The terms of spin 3/2 of h¹⁵ with Coulomb repulsion in a trap: a test of Hund's first rule by pair counting

15 electrons occupy the 22 states of one l = 5 shell, without spin–orbit coupling. With n_λ the number of pairs of orbital angular momentum λ,
H = 100 n₀ + 45 n₁ + 33 n₂ + 9 n₃ + 3 n₄ − 12 n₅ − 12 n₆ − 21 n₇ − 12 n₈ − 16 n₉ + 29 n₁₀,
scaled and rounded from Coulomb repulsion between nodeless oscillator orbitals, less its monopole part. Bound E, the lowest of the 1,114 terms of spin 3/2, and compare it with the term that Hund's rules pick.

Bounds are rounded outwards (lower ones down, upper ones up), the certificate's collected terms down, and the distance to Hund's term up. Gaps and percentages come from the printed numbers.

Hund's term ⁸T occurs once and contains the determinant with m = 5, …, −5 up and m = 5, 4, 3, 2 down. That has n₀ = 4/11, n₁ = 45/11, n₂ = 20/11, n₃ = 105/11, n₄ = 36/11, n₅ = 202/13, n₆ = 52/11, n₇ ≈ 22.15, n₈ = 68/11, n₉ ≈ 29.67 and n₁₀ = 84/11, so, from the unrounded numbers, E(⁸T) ≈ −659.69. Likewise m = 5, 4, 3, 2, 1, 0, −1, −2, −3 up and m = 5, 4, 3, 2, 1, 0 down is a ⁴(L = 24) state with n₀ = 4/11, n₁ = 36/11, n₂ = 20/11, n₃ ≈ 8.04, n₄ = 36/11, n₅ ≈ 13.51, n₆ ≈ 5.30, n₇ ≈ 20.27, n₈ ≈ 7.92, n₉ ≈ 29.91 and n₁₀ ≈ 11.33, so, from the unrounded numbers, E ≤ −570.5.

Minimizing ⟨H⟩ over mean n_λ ≥ 0, under conditions that every state obeys, bounds E from below. Of the 105 pairs, spin 3/2 makes Y = n₁ + n₃ + n₅ + n₇ + n₉ = S(S + 1)/2 + 3·15·13/8 = 75 triplets. So E ≥ −1935.0, at n₆ = 30 and n₇ = 75. The squares of the charge and spin multipoles of rank k ≤ 10 can't be negative: G_k = 15 + 2 Σ R_k n_λ ≥ 0 and G′_k = 45 + 2 (Σ_(λ odd) − 3 Σ_(λ even)) R_k n_λ ≥ 0, with the 6j symbol R_k = 11(−1)^λ{5 5 λ; 5 5 k}. The seven holes form pairs too. In a channel of w = 2λ + 1 (singlet) or 3(2λ + 1) (triplet) states, reordering the operators counts h_λ = n_λ + w(1 − 2·15/22) ≥ 0 of them, so n₀ ≥ 4/11, n₁ ≥ 36/11, n₂ ≥ 20/11, n₃ ≥ 84/11, n₄ ≥ 36/11, n₅ ≥ 12, n₆ ≥ 52/11, n₇ ≥ 180/11, n₈ ≥ 68/11, n₉ ≥ 228/11 and n₁₀ ≥ 84/11. With v particles unpaired (the seniority), the quasi-spin Casimir gives n₀ = (15 − v)(9 − v)/44. The levels divide into 13 with v = 3, 181 with v = 5 and 920 with v = 7, so n₀ ≤ 18/11.

Each step imposes the violated condition that raises the bound most. Only the closest runners-up are named, and bounds come from the unrounded minima.
1. G₂ = 15 + (390 n₀ + 351 n₁ + 277 n₂ + 176 n₃ + 60 n₄ − 55 n₅ − 149 n₆ − 198 n₇ − 174 n₈ − 45 n₉ + 225 n₁₀)/195 is −84.1 there. Imposing G₂ ≥ 0 gives E ≥ −1206.9, at n₄ ≈ 23.54, n₆ ≈ 6.46 and n₉ = 75. In its place, n₁₀ ≥ 84/11 would give −1622.0, n₃ ≥ 84/11 would give −1706.0 and n₁ ≥ 36/11 would give −1719.0.
2. G₄ = 15 + (234 n₀ + 156 n₁ + 36 n₂ − 69 n₃ − 107 n₄ − 60 n₅ + 36 n₆ + 96 n₇ + 36 n₈ − 108 n₉ + 36 n₁₀)/117 is −73.8 there. Imposing G₄ ≥ 0 gives E ≥ −769.2, at n₃ ≈ 35.44, n₆ = 30, n₇ ≈ 19.03 and n₉ ≈ 20.53. In its place, n₇ ≥ 180/11 would give −1061.4, G′₃ (which was −81) would give −1085.2 and n₁₀ ≥ 84/11 would give −1098.8.
3. G₆ = 15 + (13260 n₀ + 3978 n₁ − 5066 n₂ − 5032 n₃ + 2040 n₄ + 5015 n₅ − 1271 n₆ − 4878 n₇ + 4614 n₈ − 1665 n₉ + 225 n₁₀)/6630 is −36.8 there. Imposing G₆ ≥ 0 gives E ≥ −690.7, at n₁ ≈ 0.269, n₃ ≈ 31.58, n₅ ≈ 31.03, n₆ = 30 and n₇ ≈ 12.12. In its place, n₅ ≥ 12 would give −739.5.
4. Imposing n₀ ≥ 4/11 gives E ≥ −677.2, at n₀ = 4/11, n₃ ≈ 31.28, n₅ ≈ 30.42, n₆ = 326/11, n₇ ≈ 12.32 and n₉ ≈ 0.985. In its place, G₁ (which was −87) would give −685.6.
5. G₁ = 15 − (30 n₀ + 29 n₁ + 27 n₂ + 24 n₃ + 20 n₄ + 15 n₅ + 9 n₆ + 2 n₇ − 6 n₈ − 15 n₉ − 25 n₁₀)/15 is −84.6 there. Imposing G₁ ≥ 0 gives E ≥ −672.3, at n₀ = 4/11, n₃ ≈ 13.90, n₅ ≈ 21.51, n₆ ≈ 17.39, n₇ ≈ 17.74, n₉ ≈ 21.85 and n₁₀ ≈ 12.25. In its place, n₈ ≥ 68/11 would give −672.4.
6. Imposing n₈ ≥ 68/11 gives E ≥ −668.0, at n₀ = 4/11, n₃ ≈ 17.32, n₅ ≈ 18.22, n₆ ≈ 12.85, n₇ ≈ 17.86, n₈ = 68/11, n₉ ≈ 21.60 and n₁₀ ≈ 10.60. In its place, G′₃ (which was −16) would give −671.0.
7. Imposing n₄ ≥ 36/11 gives E ≥ −667.2, at n₀ = 4/11, n₃ ≈ 15.99, n₄ = 36/11, n₅ ≈ 17.25, n₆ ≈ 9.51, n₇ ≈ 20.63, n₈ = 68/11, n₉ ≈ 21.13 and n₁₀ ≈ 10.67. In its place, G₉ (which was −10) would give −667.3.
8. Imposing n₂ ≥ 20/11 gives E ≥ −666.6, at n₀ = 4/11, n₂ = 20/11, n₃ ≈ 14.05, n₄ = 36/11, n₅ ≈ 17.62, n₆ ≈ 8.49, n₇ ≈ 20.92, n₈ = 68/11, n₉ ≈ 22.41 and n₁₀ ≈ 9.87. In its place, n₁ ≥ 36/11 would give −666.6.
9. Imposing n₁ ≥ 36/11 gives E ≥ −666.0, at n₀ = 4/11, n₁ = 36/11, n₂ = 20/11, n₃ ≈ 11.93, n₄ = 36/11, n₅ ≈ 13.22, n₆ ≈ 11.97, n₇ ≈ 18.12, n₈ = 68/11, n₉ ≈ 28.46 and n₁₀ ≈ 6.40. In its place, G₉ (which was −4.8) would give −666.2.
10. Imposing n₁₀ ≥ 84/11 gives E ≥ −665.5, at n₀ = 4/11, n₁ = 36/11, n₂ = 20/11, n₃ ≈ 10.17, n₄ = 36/11, n₅ = 961/78, n₆ = 118/11, n₇ ≈ 18.67, n₈ = 68/11, n₉ ≈ 30.56 and n₁₀ = 84/11.
11. G′₃ = 45 + (2730 n₀ − 728 n₁ + 1232 n₂ − 43 n₃ − 805 n₄ + 420 n₅ − 1036 n₆ + 56 n₇ + 924 n₈ − 420 n₉ − 900 n₁₀)/455 is −1.40 there. Imposing G′₃ ≥ 0 gives E ≥ −665.3, at n₀ = 4/11, n₁ = 36/11, n₂ ≈ 2.19, n₃ ≈ 9.54, n₄ = 36/11, n₅ ≈ 12.28, n₆ ≈ 10.35, n₇ ≈ 18.80, n₈ = 68/11, n₉ ≈ 31.11 and n₁₀ = 84/11. In its place, G₅ (which was −0.83) would give −665.3.
12. G₅ = 15 − (156 n₀ + 78 n₁ − 22 n₂ − 72 n₃ − 40 n₄ + 33 n₅ + 59 n₆ − 6 n₇ − 66 n₈ + 45 n₉ − 9 n₁₀)/78 is −1.31 there. Imposing G₅ ≥ 0 gives E ≥ −665.1, at n₀ = 4/11, n₁ = 36/11, n₂ = 20/11, n₃ ≈ 10.23, n₄ ≈ 3.31, n₅ ≈ 12.00, n₆ ≈ 10.26, n₇ ≈ 18.76, n₈ ≈ 6.61, n₉ ≈ 30.73 and n₁₀ = 84/11.
Now all 32 hold. For a certificate, subtract the conditions with rounded multipliers, collect terms, and give all 105 pairs the lowest coefficient:
H ≥ H − 20.63 G₂ − 6.797 G₄ − 1.913 G₆ − 37.98 h₀ − 0.0302 h₂ − 2.309 h₁ − 0.8443 h₁₀ − 0.1749 G′₃ − 0.1204 G₅ + 6.781 (Y − 75)
≥ −930.4816 + 2.5314 n₀ + 2.5277 n₁ + 2.5274 n₂ + 2.5268 n₃ + 2.5274 n₄ + 2.5278 n₅ + 2.5280 n₆ + 2.5280 n₇ + 2.5285 n₈ + 2.5272 n₉ + 2.5276 n₁₀
≥ −930.4816 + 105·2.5268 ≥ −665.2. The unrounded certificate, which isn't printed, proves the stronger −665.1.

The best S = 3/2 vector in 1,424 determinants, with n_λ ≈ 0.44, 3.62, 2.31, 8.46, 4.40, 13.84, 6.46, 20.36, 7.97, 28.72, 8.42, gives E ≤ −609.6. Its excess of 55.6 over −665.2 comes from the certificate's terms (multiplier times value in the unrounded state), led by 20.63·1.13 for G₂ (42%), 6.797·2.54 for G₄ (31%), 1.913·4.09 for G₆ (14%), 37.98·0.0743 for h₀ (5%) and 0.1749·13.1 for G′₃ (4%). The linear program (8 ms) leaves a gap of 111% of 50.1, that vector's distance to ⁸T. For O cubic in the fermion operators, O†O + OO† ≥ 0 has no three-body part. These T1 and T2 conditions (0.2 s) raise the bound to −637.7 (gap 56%).
So 21.9 ≤ E − E(⁸T) ≤ 50.1, with the lower bound from the run with T1 and T2, whose own certificate isn't printed. The terms of spin 3/2 obey Hund's first rule, though the linear program alone can't show it.

Lower and upper bounds on the lowest term of each spin, measured from ⁸T:
S | how many | linear program | + T1, T2 | at most
7/2 | 24 | −43.3 | −22.8 | 0.0
5/2 | 286 | −21.5 | 2.9 | 29.4
3/2 | 1,114 | −5.5 | 21.9 | 50.1
1/2 | 1,512 | 6.8 | 34.9 | 62.0
The ground state has S = 7/2, and a change of spin costs at least 2.9.